Raising a lower bound with batches of operators: one C=O bond and one lone pair of the molecule NC=C=O with its C3–O bond stretched to 1.55 Å

The molecule C₂H₃NO (SMILES NC=C=O, with its heavy atoms numbered from the left), with its C3–O bond stretched from 1.17 to 1.55 Å. We keep 6 electrons in 5 atom-centred combinations of RHF/6-31G orbitals, and freeze the other 24. They are 1 = sp(C3→O), 2 = sp(O→C3), 3 = p(O), 4 = p(C3), 5 = p′(O).

Let a_p and b_p remove an up and a down electron from orbital p, and E_pq = a_p†a_q + b_p†b_q. Then H = Σ h_pq E_pq + ½ Σ (pq|rs) (E_pq E_rs − δ_qr E_ps) is defined by these rounded integrals, with h_pq = h_qp and (pq|rs) = (qp|rs) = (rs|pq). Any others are set to zero. That can drop small repulsion integrals. With that and the rounding, this H is only a model of the active space. Energies are in millihartree.
h11 = −2755, h22 = −3775, h33 = −3434, h44 = −2128, h55 = −3455, h12 = −284, h13 = −1, h14 = 2, h24 = 4, h25 = −3, h34 = 1, h45 = −47
(11|11) = 771, (11|22) = 467, (11|33) = 394, (11|44) = 603, (11|55) = 392, (22|22) = 933, (22|33) = 740, (22|44) = 345, (22|55) = 751, (33|33) = 749, (33|44) = 307, (33|55) = 687, (44|44) = 614, (44|55) = 310, (55|55) = 775
(12|12) = 12, (13|13) = 7, (14|14) = 85, (15|15) = 3, (23|23) = 52, (25|25) = 53, (35|35) = 38, (45|45) = 4
(11|12) = 22, (11|45) = −6, (22|12) = −22, (22|45) = −13, (33|12) = −22, (33|45) = −13, (44|12) = 9, (44|45) = −12, (55|12) = −23, (55|45) = −15
(12|45) = 4, (13|23) = 2, (14|15) = 6, (14|24) = 5, (14|25) = 13, (15|24) = 2, (24|25) = 2

E₀ is the lowest energy of this finite-basis H for 6 electrons with total spin 0. ⟨H⟩ is linear in the moments γ_pq = ⟨E_pq⟩ and Γ(pq|rs) = ⟨E_pq E_rs⟩ − δ_qr γ_ps, the spin-free one- and two-electron reduced density matrices (RDMs). As H is real, we can take the state to be real, with γ_pq = γ_qp and Γ(pq|rs) = Γ(rs|pq) = Γ(qp|sr). Minimizing ⟨H⟩ over all values of the moments that meet a chosen set of necessary conditions is a semidefinite program, and gives a lower bound (the variational 2-RDM method, or bootstrap).

Our operators are the excitations E_pq, the triplet excitations M_pq = √6 b_p†a_q, the singlet pairs S_pq = b_q a_p + b_p a_q, the triplet pairs T_pq = √6 a_q a_p, the hole pairs S† and T†, and c_p = √2 a_p and c†. The square roots only clear fractions. Averaging a state over all directions of its spin leaves γ and Γ unchanged, so we always do so, for trial states too. Then γ and Γ determine the averages of our operators' products.

The N-representability conditions that we impose are:
- Sum rules, two for the number of electrons and one for the total spin: Σ γ_pp = 6, Σ_r Γ(pq|rr) = 5γ_pq and Σ_r Γ(pr|rq) = −γ_pq.
- Box bounds: 0 ≤ γ_pp ≤ 2, 0 ≤ Γ(pp|qq) ≤ 4, and any other γ is within ±1 and Γ within ±2.
- ⟨A†A⟩ ≥ 0 for each single operator A above.
- The square O†O has ⟨O†O⟩ ≥ 0 for every real combination O of the operators in a chosen basis, so that their moment matrix ⟨A†B⟩ is positive semidefinite. It has a block for each type of operator, and the constant 1 counts as type E. Complete blocks give the P (S, T), Q (S†, T†) and G (E, M) conditions.

This H is small enough to diagonalize, so we do that first. To make a trial state, we take the main kets of the exact lowest state, and optimize and round their amplitudes. This trial state, which we don't normalize, gives an upper bound. In its kets, pq creates the singlet pair a_p†b_q† + a_q†b_p†, and pp creates a_p†b_p†.
ψ = 50|11 33 55⟩ + 48|12 33 55⟩ + 41|12 33 45⟩ + 36|22 33 45⟩ + 30|22 33 55⟩ + 23|11 33 45⟩ + 14|22 33 44⟩ + 10|12 33 44⟩ + 6|14 25 33⟩ − 4|11 22 33⟩ + 4|11 33 44⟩ − 3|11 22 55⟩ − 3|33 44 55⟩
Its energy is U ≈ −11985.337, and its correlation energy, counted from the determinant of its most occupied natural orbitals, is 90. The orbitals hold 0.99, 1.01, 2.00, 0.58 and 1.42 electrons. By the gap we mean U minus the lower bound, and by a gain or loss a rise or fall of the lower bound. We also solve with complete blocks beforehand, and use that bound and E₀ to judge our progress and decide when to stop.

We start with these operators in the basis:
Complete blocks: E, M
The bound is then −11999.09.

For a large molecule, one solve for each operator is too slow, so here we add batches of up to 4. A candidate is an operator or small group that would give its block a negative eigenvalue at the minimizer, and its square is that of the lowest eigenvector. In each round we shortlist up to 80 candidates, by cheap estimates that use ψ. Choices are made before rounding, and ties or very near ties are broken arbitrarily. Gains, losses and computed bounds follow from the rounded gaps, so a very small gain or loss shows as zero. Moments, matrix entries, weights and other diagnostics are each rounded from unrounded values, so they can disagree in the last digits, or show as zero when small. Numbers are computed in floating point unless they are called proved. Proved bounds are rounded outwards, and the windows between them come from the printed numbers, as do percentages. By the minimizer we mean the optimal moments, taken near their analytic centre if they aren't unique.

If a square averages to −v at the minimizer, forcing it up to zero should raise the bound by about kv²/2, where k is its stiffness. A new operator often gains more than that, since it allows other squares too. One extra solve gives the stiffness of every square: 1/k = gᵀ(∇²Φ)⁻¹g, where g is the gradient of that average with respect to the independent moments, and Φ = −μ Σ log det is the interior-point solver's barrier, summed over the blocks and scalar inequalities, at the central path's point with μ = gap/200.

Candidates can overlap, if they push the minimizer the same way. With C_ij = g_iᵀ(∇²Φ)⁻¹g_j, the overlap of two is C_ij/√(C_ii C_jj), and a batch's joint estimate is the maximum of w·v − wᵀCw/2 over weights w ≥ 0. We fill batches in several ways: by violation per operator, by estimate per operator, by whatever adds most to the joint estimate per operator, and by estimate within each of the two most promising blocks, if that gives a full batch that is new. To offset the factors √6, we divide the violations in blocks M, T and T† by 3 before comparing them. We then solve again for each batch and keep the best. The gains of single candidates and pairs are shown only for comparison, and the pairs are mostly those with the lowest and highest overlaps.

The dual solution is a certificate: it writes ⟨H⟩ as the bound plus nonnegative terms, such as weighted squares. A term's slack is its value in ψ, so the slacks add up to the gap and show where the bound, or ψ, falls short. In a tight certificate, an operator's square can therefore have a large weight only if the operator nearly annihilates ψ. A certificate's split into squares isn't unique, so squares that we quote in different places can come from different splits.

Round 1. The gap is 13.75.
Terms with most slack, taking at most one from each block: the square of E11 + 0.84 E44 + 0.49 E21 − 1.51 + … with weight 309 has 2.5; the square of M32 − 0.51 M31 − 0.17 M23 + 0.03 M52 + … with weight 23 has 1.7; the square of T12† with weight 64 has 1.0.
The candidates in any of the batches:
add | lowest eigenvector of the enlarged matrix | eigenvalue −v | eigenvector's square in ψ | k | kv²/2 | gain
S22†, S33†, S55† | 0.7 S33† + 0.6 S55† + 0.3 S22† | −0.20 | 0.079 | 250 | 5.0 | 4.83
The batches:
filled by | candidates | sum of estimates | joint estimate | gain
most violated | S22†, S33†, S55† | 5.0 | 5.2 | 4.83
highest estimates | S22†, S33†, S55† | 5.0 | 5.2 | 4.83
best joint estimate | S22†, S33†, S55† | 5.0 | 5.2 | 4.83
We keep S22†, S33† and S55†.

Round 2. The gap is 8.92.
Terms with most slack: the square of E11 + 0.83 E44 + 0.57 E21 − 0.96 + … with weight 207 has 1.9; the square of M25 − 0.73 M24 + 0.64 M15 + 0.56 M52 + … with weight 19 has 1.2.
The off-diagonal moments that lower the minimizer's energy most, relative to ψ, are Γ(14|14) = −0.09 (−0.02 in ψ; coefficient 85 in ⟨H⟩, counting every term with this moment), Γ(25|25) = −0.09 (−0.03 in ψ; coefficient 53 in ⟨H⟩), Γ(23|23) = −0.051 (−0.017 in ψ; coefficient 52 in ⟨H⟩) and Γ(14|52) = −0.459 (−0.424 in ψ; coefficient 26 in ⟨H⟩).
The candidates in any of the batches:
add | eigenvector | −v | in ψ | k | kv²/2 | gain
S11, S44, S45 | S44 − 0.2 S45 + 0.2 S11 | −0.044 | 0.028 | 1100 | 1.1 | 1.07
S11† | 0.7 S33† − 0.5 S55† + 0.3 S11† − 0.3 S22† | −0.017 | 0.041 | 290 | 0.04 | 0.05
S12† | 0.6 S55† + 0.6 S22† + 0.4 S12† + 0.04 S33† | −0.059 | 0.047 | 470 | 0.82 | 0.89
S44† | S55† + 0.2 S22† − 0.2 S44† + … | −0.025 | 0.038 | 1100 | 0.34 | 0.34
S45† | S55† + 0.2 S45† + 0.2 S22† − 0.04 S33† | −0.037 | 0.023 | 1200 | 0.82 | 0.88
Some pairs of them:
one | other | overlap | gain from both
S11, S44, S45 | S11† | 0.26 | 1.09
S11, S44, S45 | S12† | 0.42 | 1.31
S12† | S45† | 0.79 | 1.27
S44† | S45† | 0.93 | 1.06
The batches:
filled by | candidates | sum of estimates | joint estimate | gain
most violated | S12†; S45†; S44†; S11† | 2.02 | 0.90 | 2.39
highest estimates | S12†; S45†; S44†; S11† | 2.02 | 0.90 | 2.39
best joint estimate | S12†; S11, S44, S45 | 1.92 | 1.4 | 1.31
We keep S11†, S12†, S44† and S45†. The operator S44† + 1.7 S45† puts an electron into the bonding combination of p(C3) and p′(O), φ4 + 1.7φ5 (where φ_p is orbital p), which already holds 1.91 electrons. So its square averages to only 0.38 in ψ, against 1.8 for S44† alone. The new certificate has S44† in the square of S12† + 0.74 S11† + 0.59 S22† + 0.13 S44† + 0.1 S45† + …, with weight 37, and its cross terms with S44† supply 14 of the coefficient 85 of Γ(14|14) in ⟨H⟩.

Round 3. The gap is 6.53.
Terms with most slack: the square of E44 + 0.94 E11 − 0.58 E22 − 1.1 + … with weight 201 has 1.8; the square of S33† + 0.5 S12† + 0.44 S22† + 0.35 S11† + … with weight 59 has 0.8.
Off the diagonal, the energy is lowered most by Γ(14|14) = −0.051 (−0.023 in ψ; coefficient 85 in ⟨H⟩), Γ(23|23) = −0.044 (−0.017 in ψ; coefficient 52 in ⟨H⟩) and Γ(25|25) = −0.045 (−0.027 in ψ; coefficient 53 in ⟨H⟩).
The candidates in any of the batches:
add | eigenvector | −v | in ψ | k | kv²/2 | gain
S11, S12, S44, S45 | 0.8 S44 + 0.4 S11 − 0.3 S12 − 0.2 S45 | −0.035 | 0.011 | 530 | 0.32 | 0.47
S44, S45 | S44 − 0.3 S45 | −0.0064 | 0.0070 | 3000 | 0.06 | 0.08
T12†, T45† | 0.8 T12† + 0.6 T45† | −0.011 | 0.0027 | 4700 | 0.28 | 0.29
T34†, T35† | 0.8 T35† − 0.6 T34† | −0.0031 | 0.00092 | 2400 | 0.01 | 0.04
Some pairs of them:
one | other | overlap | gain from both
S11, S12, S44, S45 | T12†, T45† | −0.21 | 1.13
S11, S12, S44, S45 | T34†, T35† | 0.19 | 0.47
S44, S45 | T34†, T35† | 0.18 | 0.09
The batches:
filled by | candidates | sum of estimates | joint estimate | gain
most violated | S11, S12, S44, S45 | 0.32 | 0.33 | 0.47
highest estimates | T12†, T45†; S44, S45 | 0.34 | 0.37 | 0.42
best joint estimate | T12†, T45†; S44, S45 | 0.34 | 0.37 | 0.42
block T† only | T12†, T45†; T34†, T35† | 0.29 | 0.30 | 0.33
We keep S11, S12, S44 and S45. The operator S12 − S11 takes an electron from the antibonding combination of sp(O→C3) and sp(C3→O), φ2 − φ1, which holds only 0.06 electrons. So its square averages to only 0.12 in ψ, against 1.2 for S12 alone. The new certificate has S12 in the square of S44 + 0.3 S11 − 0.25 S45 − 0.17 S12, with weight 28, and its cross terms with S12 supply 2.4 of the coefficient 4 of Γ(15|24) in ⟨H⟩.

Round 4. The gap is 6.06.
The candidates in any of the batches:
add | eigenvector | −v | in ψ | k | kv²/2 | gain
S14 | 0.9 S44 + 0.3 S11 − 0.2 S45 + 0.04 S14 + … | −0.00022 | 0.0065 | 33000 | <0.01 | 0.00
S22, S33 | 0.7 S12 − 0.5 S22 − 0.5 S11 − 0.3 S44 + … | −0.0039 | 0.0067 | 2700 | 0.02 | 0.05
S24 | 0.9 S44 + 0.3 S11 − 0.2 S45 + 0.023 S24 + … | −0.00023 | 0.0065 | 32000 | <0.01 | 0.00
S25 | 0.9 S44 + 0.3 S11 − 0.2 S45 + 0.02 S25 + … | −0.00023 | 0.0065 | 29000 | <0.01 | 0.00
S33 | 0.9 S44 + 0.3 S11 − 0.2 S45 + 0.018 S33 + … | −0.0012 | 0.0077 | 21000 | 0.02 | 0.03
S35† | 0.7 S35† + 0.5 S55† + 0.4 S33† − 0.2 S11† + … | −0.0015 | 0.0036 | 2400 | <0.01 | 0.00
T12†, T45† | 0.8 T12† + 0.6 T45† | −0.015 | 0.0022 | 6500 | 0.73 | 0.66
T34†, T35† | T35† + 0.1 T34† | −0.000048 | 0.000032 | 49000 | <0.01 | 0.00
Some pairs of them:
one | other | overlap | gain from both
S14 | S24 | 0.98 | 0.00
S22, S33 | T12†, T45† | −0.36 | 0.94
S24 | S25 | 0.94 | 0.00
S24 | S33 | 0.68 | 0.04
The batches:
filled by | candidates | sum of estimates | joint estimate | gain
most violated | T12†, T45†; S22, S33 | 0.75 | 0.92 | 0.94
highest estimates | T12†, T45†; S33; S35† | 0.75 | 0.71 | 0.70
best joint estimate | T12†, T45†; S22, S33 | 0.75 | 0.92 | 0.94
block T† only | T12†, T45†; T34†, T35† | 0.73 | 0.69 | 0.66
block S only | S33; S14; S24; S25 | 0.02 | 0.02 | 0.04
We keep S22, S33, T12† and T45†. The new certificate has S33 in the square of S12 − 0.69 S44 − 0.67 S11 − 0.05 S33 + …, with weight 19, and its cross terms with S33 supply 2.5 of the coefficient 7 of Γ(13|13) in ⟨H⟩.

With 15 operators added, the bound is −11990.46 and the gap is 5.12. We stop here, because little is left to gain in this way.

Gains from completing one block: S → 0.07; S† → 0.03; T → 0.00; T† → 0.08.
Completing every block, which gives all of P, Q and G, would leave a gap of 4.96. Adding the T1 and T2 conditions as well, ⟨O†O + OO†⟩ ≥ 0 for every cubic O, would leave 0.941.

The sum-of-squares certificate for the conditions that we chose, rounded to rational numbers and verified in exact arithmetic, proves E₀ ≥ −11990.47. These are some of its main squares:
weight | operator | slack
225 | E11 + 0.78 E44 + 0.55 E21 − 0.92 + … | 1.7
108 | E14 + 0.48 E25 + 0.32 E24 + 0.27 E41 + … | 0.2
43 | E25 − 0.79 E51 − 0.75 E24 − 0.61 E41 + … | 1.0
39 | S12† + 0.72 S11† + 0.56 S22† + 0.26 S55† + … | 0.1
38 | M54 + 0.52 M21 + 0.32 M11 − 0.3 M12 + … | 0.1
9.1 | M51 + 0.95 M41 − 0.73 M42 + 0.51 M14 + … | 0.3
The operator E14 + E24 puts an electron into the bonding combination of sp(C3→O) and sp(O→C3), φ1 + φ2, which already holds 1.95 electrons. So its square averages to only 0.025 in ψ, against 0.27 for E14 alone.
The operator E25 − 1.7 E24 takes an electron from the antibonding combination of p′(O) and p(C3), φ5 − 1.7φ4, which holds only 0.09 electrons. So its square averages to only 0.18 in ψ, against 0.69 for E25 alone.
The operator S12† + S11† puts an electron into the bonding combination of sp(O→C3) and sp(C3→O), φ2 + φ1, which already holds 1.95 electrons. So its square averages to only 0.080 in ψ, against 1.2 for S12† alone.

With the trial state, we have proved −11990.47 ≤ E₀ ≤ −11985.33, a window of 5.14, or 5.7% of ψ's correlation energy. Our earlier diagonalization gave E₀ ≈ −11985.79, so the lower bound is off by 4.68 and the upper by 0.46.